Weighted clusters for the spin-1 Heisenberg model on a 3/8-depleted triangular lattice, J = (−1, −0.3, 0.6)

Spins 1 sit on an infinite triangular lattice with 3/8 of its sites removed. Its 2D cell has five sites (A1, A2, B1, B2, C), and B2(−1,0) is B2 shifted by (−1,0) cells. Each cell's seven bonds form three symmetry classes:
class 1, J₁ = −1: A1–B2, A1–B2(−1,0), A2–B1, A2–B1(−1,0) (making chains)
class 2, J₂ = −0.3: A1–C, A2–C (making three-site paths)
class 3, J₃ = 0.6: B1–B2(0,−1) (making dimers)
H = Σ J Sᵢ·Sⱼ counts each bond once, with ħ = 1. Bound the ground-state energy per site, e.

Bounds are rounded outwards (lower ones down, upper ones up). Gaps and percentages come from the printed numbers.

Let c₁, c₂, c₃ be the means of ⟨S·S⟩ over each class. Then e = −0.8 c₁ − 0.12 c₂ + 0.12 c₃. Adding angular momenta shows −c₁ ≥ −1 on a bond, −c₂ ≥ −1 on a bond and c₃ ≥ −2 on a bond. Multiplying by 0.8, 0.12 and 0.12 and summing gives e ≥ −1.1600.

Any state bounds e from above. These repeat a unit along the given cell vectors, perhaps with commuting or disjoint gates on top, so that interval arithmetic can evaluate them on the infinite lattice.
optimized unit | repeated by | e ≤
ten unentangled spins | (1,0) (0,2) | −1.04 + 10⁻⁶
ten spins with 14 commuting gates exp(−iθSᶻSᶻ), one a bond, in local axes | (1,0) (0,2) | −1.0554
two 10-site clusters | (2,0) (1,−2) | −1.0590
two 10-site clusters joined by five 3-site gates | (2,0) (1,−2) | −1.0604

For Anderson's cluster bound, spread one cell's total couplings, −4 for c₁, −0.6 for c₂ and 0.6 for c₃, over the matching terms in a cluster, to make an operator W. Averaged over its symmetry copies, ⟨W⟩ = 5e in the ground state, so e ≥ λ/5 for its lowest eigenvalue λ. The weights can be tuned, and other terms added with weights that cancel over equivalent places, since neither changes that average. These are five of 24 clusters tried with tuned weights, each the best trade-off of bound and simplicity in its size range, except IV, picked as a weaker contrast:
I, a class-1 bond with three of its four neighbours: A1, B2, A1(1,0), B1(0,1), C
II, a class-1 bond with its four neighbours: A1, B2, A1(1,0), B2(−1,0), B1(0,1), C
III, A1 with its three neighbours and four further sites: A1, C, B2, B2(−1,0), A1(1,0), A1(−1,0), B1(0,1), B1(−1,1)
IV, a hexagon with two of its six neighbours: A1, B2, B1(0,1), A2(0,1), B1(−1,1), B2(−1,0), C, C(0,1)
V, A1 with its three neighbours and six further sites: A1, C, A2, B2, B2(−1,0), B1(0,1), B1(−1,1), A2(0,1), A1(1,0), A1(−1,0)

The table has certified lower bounds on e, with the number of free weights in brackets. The gap is from a row's best bound to the best trial state's energy, relative to that energy's magnitude, 1.0604.
cluster | sites | bonds by class | equal weights | tuned weights | added pair terms | added four-site terms | gap | seconds
I | 5 | 2+1+1 | −1.0822 | −1.0820 (1) | −1.0820 (4) | −1.0820 (5) | 2.0% | <0.1
II | 6 | 3+1+1 | −1.0822 | −1.0799 (2) | −1.0774 (8) | −1.0774 (10) | 1.6% | 0.2
III | 8 | 4+1+2 | −1.0765 | −1.0747 (1) | −1.0734 (6) | −1.0734 (7) | 1.2% | 0.6
IV | 8 | 4+2+2 | −1.0816 | none free | none free | none free | 2.0% | 0.1
V | 10 | 6+2+2 | −1.0731 | −1.0725 (3) | −1.0721 (12) | not run | 1.1% | 20
On V, tuned weights close 4.7% of the gap from −1.0731 and added pair terms 3.1%. The 6 sites of II beat the 8 of IV by 0.0042.

Number the sites of III from 1 to 8. Each row's terms share its weight evenly.
for | terms | equal weight | mean in a ground state of that W | tuned weight
c₁ | 1–3, 1–4 | −2 | 0.978 | −3
c₁ | 3–5, 4–6 | −2 | 0.995 | −1
c₂ | 1–2 | −0.6 | 0.994 | −0.6
c₃ | 3–7, 4–8 | 0.6 | −1.398 | 0.6
Equal weights let c₁ be 0.978 on 1–3 but 0.995 on the equivalent 3–5. Tuning gives these two terms the weights −1.5 and −0.50, and both means become 0.987 in a mixture of the tuned W's lowest states. For total Sᶻ = 2, 3, 4, 5, 6, W's lowest levels are −5.3732, −5.3732, −5.3732, −5.1234, −4.8185, and no other sector goes below the least of them. With these rounded weights, interval Cholesky factorization proves W ≥ −5.3733, so e ≥ −1.0747.

That optimum still tells apart operators that the lattice makes equivalent. Added terms equalize the set below, the best of up to four tried, using one of the five further free weights.
added terms | mean beforehand | weight
S·S on 3–4 | 0.954 | 0.8
S·S on 7–8 | 0.937 | −0.8
The four earlier weights are now −2.7, −1.3, −0.6, 0.6. With this rounding, W ≥ −5.3682, so e ≥ −1.0737, a gain of 0.001. The table's −1.0734 comes from a separate certificate, with all six free weights tuned to seven decimals.

The best lower bound is the table's entry for V with added pair terms, whose certificate isn't printed. So −1.0721 ≤ e ≤ −1.0604, which is 0.0204 to 0.0321 below the unentangled state's −1.04. Quantum Monte Carlo on 800 sites at temperature 1/20 gives an uncertified −1.0629 ± 0.0003, 79% of the way from the lower bound to the upper.
uncertified mean | optimum of cluster V | best trial state | difference × coefficient in e
c₁ | 0.9872 | 0.9816 | 0.0045
c₂ | 0.9896 | 0.9948 | −0.0006
c₃ | −1.3630 | −1.2985 | 0.0077
The last column adds up to 0.0116, which differs from cluster V's gap of 0.0117 owing to rounding.

Retuning cluster III, without added terms, at other values of J₂ gives these bounds, beside its uncertified means:
J₂ | e ≥ | c₁ | c₂ | c₃
−0.9 | −1.3140 | 0.99 | 1.00 | −1.37
−0.7 | −1.2342 | 0.99 | 1.00 | −1.38
−0.5 | −1.1543 | 0.99 | 1.00 | −1.38
−0.1 | −0.9958 | 0.99 | 0.97 | −1.40
0.1 | −1.0080 | 0.98 | −1.31 | −1.40
0.5 | −1.2381 | 0.95 | −1.53 | −1.42
Used as a trial state at another J₂, the original ground state has energy e + (0.4 c₂)(J₂ + 0.3), which can't be below that row's bound. Since e ≤ −1.0604, J₂ = −0.1 gives c₂ ≥ (−0.9958 + 1.0604)/0.08 ≥ 0.807.